Masses 1, 5, 5 and 10 with charges 1, 2, 3 and 1 in a 3D trap, at coupling 0.2

In the 3D continuum (ħ = 1), with no exchange symmetry imposed,
H = p₁²/2 + p₂²/10 + p₃²/10 + p₄²/20 + r₁²/2 + r₂² + 3r₃²/2 + r₄²/2 + 0.4/r₁₂ + 0.6/r₁₃ + 0.2/r₁₄ + 1.2/r₂₃ + 0.4/r₂₄ + 0.6/r₃₄.
Bound the lowest energy E.

Final and intermediate bounds are rounded outwards (lower ones down, upper ones up), with their coefficients rounded in the safe direction. Gaps come from the printed bounds.

1. No repulsion. Dropping the positive repulsion leaves independent oscillators, so E ≥ (3/2)(1 + √10/5 + √15/5 + √10/10) ≥ 4.084.

2. Tangents. By convexity in r², g/r ≥ 3g/(2d) − gr²/(2d³):
d = 1.6: 0.4/r₁₂ ≥ 0.375 − 0.098r₁₂²/2
d = 1.6: 0.6/r₁₃ ≥ 0.5625 − 0.147r₁₃²/2
d = 2: 0.2/r₁₄ ≥ 0.15 − 0.025r₁₄²/2
d = 1.2: 1.2/r₂₃ ≥ 1.5 − 0.695r₂₃²/2
d = 1.3: 0.4/r₂₄ ≥ 0.4615 − 0.183r₂₄²/2
d = 1.2: 0.6/r₃₄ ≥ 0.75 − 0.348r₃₄²/2
The potential is then at least 3.799 + Σ Kᵢⱼrᵢ·rⱼ/2, with K = [0.73, 0.098, 0.147, 0.025; 0.098, 1.024, 0.695, 0.183; 0.147, 0.695, 1.81, 0.348; 0.025, 0.183, 0.348, 0.444].

3. A sum of squares. For symmetric B and the mass matrix M, Σ ‖(∇ⱼ + (Br)ⱼ)ψ‖²/(2mⱼ) ≥ 0 says that the kinetic energy plus r·BM⁻¹Br/2 is at least (3/2)Σ Bᵢᵢ/mᵢ. B = [0.84, 0.07, 0.1, 0.01; 0.07, 2.13, 0.68, 0.2; 0.1, 0.68, 2.89, 0.41; 0.01, 0.2, 0.41, 1.96] leaves
K − BM⁻¹B = [0.02141, −0.00442, −0.00473, 0.00364; −0.00442, 0.01524, −0.00292, 0.00214; −0.00473, −0.00292, 0.02029, 0.00246; 0.00364, 0.00214, 0.00246, 0.01812],
which is diagonally dominant, hence nonnegative. Dropping it, E ≥ 3.799 + (3/2)(0.84 + 2.13/5 + 2.89/5 + 1.96/10) = 6.859.

4. A Gaussian trial state. In exp(−r·Cr/20), ⟨pᵢ²⟩ = 0.15Cᵢᵢ, and each Cartesian component has the covariance 5C⁻¹. A component of rᵢⱼ has the variance σ² = 5(C⁻¹ᵢᵢ + C⁻¹ⱼⱼ − 2C⁻¹ᵢⱼ), and ⟨1/rᵢⱼ⟩ = √(2/π)/σ. Take C = [8, 1, 1, 0; 1, 21, 7, 3; 1, 7, 28, 4; 0, 3, 4, 17], whose leading minors are 8, 167, 4277, 69350, with C⁻¹ = [8743, −353, −241, 119; −353, 3663, −839, −449; −241, −839, 2767, −503; 119, −449, −503, 4277]/69350.
Kinetic energy: 0.075(8 + 21/5 + 28/5 + 17/10) = 1.4625
Trap: (15/2)(8743 + 2·3663 + 3·2767 + 4277)/69350 ≤ 3.0981
Repulsion: √(27740/π)·(0.4/√13112 + 0.6/√11992 + 0.2/√12782 + 1.2/√8108 + 0.4/√8838 + 0.6/√8050) ≤ 3.2899
So E ≤ 1.4625 + 3.0981 + 3.2899 ≤ 7.851.

Result: 6.859 ≤ E ≤ 7.851. The gap is 26.3% of the trial energy's rise above step 1, 3.767.

Second case. With no exchange symmetry imposed,
H = p₁²/2 + p₂²/10 + p₃²/10 + p₄²/20 + r₁²/2 + r₂² + 3r₃²/2 + r₄²/2 + 1/r₁₂ + 1.5/r₁₃ + 0.5/r₁₄ + 3/r₂₃ + 1/r₂₄ + 1.5/r₃₄.

1. No repulsion. Dropping the positive repulsion leaves independent oscillators, so E ≥ (3/2)(1 + √10/5 + √15/5 + √10/10) ≥ 4.08.

2. Tangents. By convexity in r², g/r ≥ 3g/(2d) − gr²/(2d³):
d = 2: 1/r₁₂ ≥ 0.75 − 0.125r₁₂²/2
d = 1.8: 1.5/r₁₃ ≥ 1.25 − 0.258r₁₃²/2
d = 2: 0.5/r₁₄ ≥ 0.375 − 0.063r₁₄²/2
d = 1.6: 3/r₂₃ ≥ 2.812 − 0.733r₂₃²/2
d = 1.54: 1/r₂₄ ≥ 0.974 − 0.274r₂₄²/2
d = 1.53: 1.5/r₃₄ ≥ 1.470 − 0.419r₃₄²/2
The potential is then at least 7.631 + Σ Kᵢⱼrᵢ·rⱼ/2, with K = [0.554, 0.125, 0.258, 0.063; 0.125, 0.868, 0.733, 0.274; 0.258, 0.733, 1.59, 0.419; 0.063, 0.274, 0.419, 0.244].

3. A sum of squares. B = [0.73, 0.08, 0.19, 0.04; 0.08, 1.89, 0.77, 0.37; 0.19, 0.77, 2.64, 0.55; 0.04, 0.37, 0.55, 1.2] leaves
K − BM⁻¹B = [0.01244, 0.00562, 0.00446, 0.00218; 0.00562, 0.01491, −0.00017, 0.00184; 0.00446, −0.00017, 0.01115, −0.00198; 0.00218, 0.00184, −0.00198, 0.01052],
which is diagonally dominant, hence nonnegative. Dropping it, E ≥ 7.631 + (3/2)(0.73 + 1.89/5 + 2.64/5 + 1.2/10) ≥ 10.26.

4. A Gaussian trial state. Take C = [6, 1, 2, 1; 1, 16, 9, 3; 2, 9, 24, 6; 1, 3, 6, 12], whose leading minors are 6, 95, 1766, 18393, with C⁻¹ = [3168, −54, −207, −147; −54, 1464, −519, −102; −207, −519, 1076, −391; −147, −102, −391, 1766]/18393.
Kinetic energy: 0.075(6 + 16/5 + 24/5 + 12/10) = 1.14
Trap: (15/2)(3168 + 2·1464 + 3·1076 + 1766)/18393 ≤ 4.523
Repulsion: √(7357.2/π)·(1/√4740 + 1.5/√4658 + 0.5/√5228 + 3/√3578 + 1/√3434 + 1.5/√3624) ≤ 6.560
So E ≤ 1.14 + 4.523 + 6.560 ≤ 12.23.

Result: 10.26 ≤ E ≤ 12.23. The gap is 24.2% of the trial energy's rise above step 1, 8.15.

Third case. With no exchange symmetry imposed,
H = p₁²/2 + p₂²/10 + p₃²/10 + p₄²/20 + r₁²/2 + r₂² + 3r₃²/2 + r₄²/2 + 2/r₁₂ + 3/r₁₃ + 1/r₁₄ + 6/r₂₃ + 2/r₂₄ + 3/r₃₄.

1. No repulsion. As in the last case.

2. Tangents. By convexity in r², g/r ≥ 3g/(2d) − gr²/(2d³):
d = 2.122: 2/r₁₂ ≥ 1.413 − 0.210r₁₂²/2
d = 2.1: 3/r₁₃ ≥ 2.142 − 0.324r₁₃²/2
d = 2.2: 1/r₁₄ ≥ 0.681 − 0.094r₁₄²/2
d = 1.9: 6/r₂₃ ≥ 4.736 − 0.875r₂₃²/2
d = 2: 2/r₂₄ ≥ 1.5 − 0.25r₂₄²/2
d = 2: 3/r₃₄ ≥ 2.25 − 0.375r₃₄²/2
The potential is then at least 12.722 + Σ Kᵢⱼrᵢ·rⱼ/2, with K = [0.372, 0.21, 0.324, 0.094; 0.21, 0.665, 0.875, 0.25; 0.324, 0.875, 1.426, 0.375; 0.094, 0.25, 0.375, 0.281].

3. A sum of squares. B = [0.58, 0.17, 0.27, 0.08; 0.17, 1.36, 1.1, 0.32; 0.27, 1.1, 2.32, 0.47; 0.08, 0.32, 0.47, 1.42] leaves
K − BM⁻¹B = [0.0146, 0.0032, 0.00096, −0.00002; 0.0032, 0.01394, 0.00446, 0.00052; 0.00096, 0.00446, 0.01253, −0.00182; −0.00002, 0.00052, −0.00182, 0.0083],
which is diagonally dominant, hence nonnegative. Dropping it, E ≥ 12.722 + (3/2)(0.58 + 1.36/5 + 2.32/5 + 1.42/10) ≥ 14.90.

4. A Gaussian trial state. Take C = [6, 1, 3, 1; 1, 15, 11, 4; 3, 11, 22, 5; 1, 4, 5, 12], whose leading minors are 6, 89, 1163, 12326, with C⁻¹ = [2221, 130, −349, −83; 130, 1334, −642, −188; −349, −642, 965, −159; −83, −188, −159, 1163]/12326.
Kinetic energy: 0.075(6 + 15/5 + 22/5 + 12/10) = 1.095
Trap: (15/2)(2221 + 2·1334 + 3·965 + 1163)/12326 ≤ 5.444
Repulsion: √(4930.4/π)·(2/√3295 + 3/√3884 + 1/√3550 + 6/√3583 + 2/√2873 + 3/√2446) ≤ 11.805
So E ≤ 1.095 + 5.444 + 11.805 ≤ 18.35.

Result: 14.90 ≤ E ≤ 18.35. The gap is 24.2% of the trial energy's rise above step 1, 14.27.